E⊗e Jahn–Teller model with spin–orbit splitting: fourth level of a sector

A doublet (σz = ±1, σ₊ = σ₋† = |↑⟩⟨↓|) couples to the two circular components a and b of an untruncated vibration. In units of a's quantum,
H = a†a + b†b + 2.5σz + 0.8(aσ₊ + a†σ₋) + 0.8(b†σ₊ + bσ₋).
Enclose the fourth-lowest eigenvalue E among the states that H connects to |0,1,↓⟩ (no quanta in a, one in b).

Bounds are rounded outwards (lower ones down, upper ones up). Gaps come from the printed numbers.

aσ₊ annihilates |0,1,↓⟩, and b†σ₊ and a†σ₋ alternately generate |0,1,↓⟩, |0,2,↑⟩, |1,2,↓⟩, |1,3,↑⟩, |2,3,↓⟩, …. In this chain d(n) = ⟨n|H|n⟩ and β(n) = ⟨n−1|H|n⟩², counting sites from 0.
|j,j+1,↓⟩: d(2j) = j + (j+1) − 2.5 = 2j − 1.5, β(2j) = 0.64j.
|j,j+2,↑⟩: d(2j+1) = j + (j+2) + 2.5 = 2j + 4.5, β(2j+1) = 0.64(j+2).
Thus d = −1.5, 4.5, 0.5, 6.5, 2.5, 8.5, 4.5, 10.5, … and β = 0, 1.28, 0.64, 1.92, 1.28, 2.56, 1.92, 3.2, ….

For any weight q > 0, a link can lower the energy by at most qψ(n)² + (β/q)ψ(n−1)², by a completed square. So H ≥ diag R, with R(n) = d(n) − q(n) − β(n+1)/q(n+1) and q(0) = 0. For the tail, q(2j) = 0.5j and q(2j+1) = j+2 give
R(2j) = 2j − 1.5 − 0.5j − 0.64 = 1.5j − 2.14,
R(2j+1) = 2j + 4.5 − (j+2) − 1.28 = j + 1.22.
Beyond site 10, R(n) ≥ R(11) = 6.22 ≥ x = 3.65, so there the pivots of H − x, eliminated inwards by p(n) = d(n) − x − β(n+1)/p(n+1), are at least q(n). From q(11) = 7, rounding down:
p(10): 4.85 − 4.48/7 → 4.21
p(9): 8.85 − 3.2/4.21 → 8.089
p(8): 2.85 − 3.84/8.089 → 2.375
p(7): 6.85 − 2.56/2.375 → 5.772
p(6): 0.85 − 3.2/5.772 → 0.295
p(5): 4.85 − 1.92/0.295 → −1.659
p(4): −1.15 + 2.56/1.659 → 0.393
p(3): 2.85 − 1.28/0.393 → −0.407
p(2): −3.15 + 1.92/0.407 → 1.567
p(1): 0.85 − 0.64/1.567 → 0.441
p(0): −5.15 − 1.28/0.441 → −8.053
With three negative pivots, Sylvester's law of inertia allows at most three levels below x, so E ≥ 3.65.

Cutting the chain after site 10 can only raise each level (Ritz). At x = 3.652, rounding up:
p(10): 4.848 → 4.848
p(9): 8.848 − 3.2/4.848 → 8.188
p(8): 2.848 − 3.84/8.188 → 2.38
p(7): 6.848 − 2.56/2.38 → 5.773
p(6): 0.848 − 3.2/5.773 → 0.294
p(5): 4.848 − 1.92/0.294 → −1.682
p(4): −1.152 + 2.56/1.682 → 0.37
p(3): 2.848 − 1.28/0.37 → −0.611
p(2): −3.152 + 1.92/0.611 → −0.009
p(1): 0.848 + 0.64/0.009 → 71.96
p(0): −5.152 − 1.28/71.96 → −5.169
Four are negative, so E < 3.652.

Likewise, with more digits and enough sites to converge, for levels 1 to 5:
level | uncoupled | lower | upper
1 | −1.5 | −1.7173 | −1.7172
2 | 0.5 | 0.0503 | 0.0504
3 | 2.5 | 1.8421 | 1.8422
4 | 4.5 | 3.6510 | 3.6511
5 | 4.5 | 4.8248 | 4.8249
Levels 4 and 5 stay at least 1.17 apart.

Levels 3 to 5 have the mean spacing D ≈ 1.49. Each row is a separate certificate, whose pivots keep more digits than the worked ones.
last site kept | lower (pivots) | upper (chain cut there) | gap/D | time
3 | 0.86 (tail) | 6.82 | 4.0 | 3 ms
4 | 2.36 (tail) | 4.83 | 1.7 | 3 ms
6 | 3.57 | 4.16 | 0.40 | 3 ms
8 | 3.644 | 3.665 | 0.014 | 4 ms
11 | 3.651080 | 3.651099 | 1.3e-5 | 4 ms
13 | 3.651090745 | 3.651090804 | 4.0e-8 | 3 ms
(tail): set by the least R further out.

The uncertified eigenvector's largest weights are 80.4% on |3,4,↓⟩, 7.7% on |3,5,↑⟩ and 4.0% on |2,3,↓⟩, with ⟨a†a⟩ ≈ 2.95, ⟨b†b⟩ ≈ 4.07 and ⟨σz⟩ ≈ −0.759.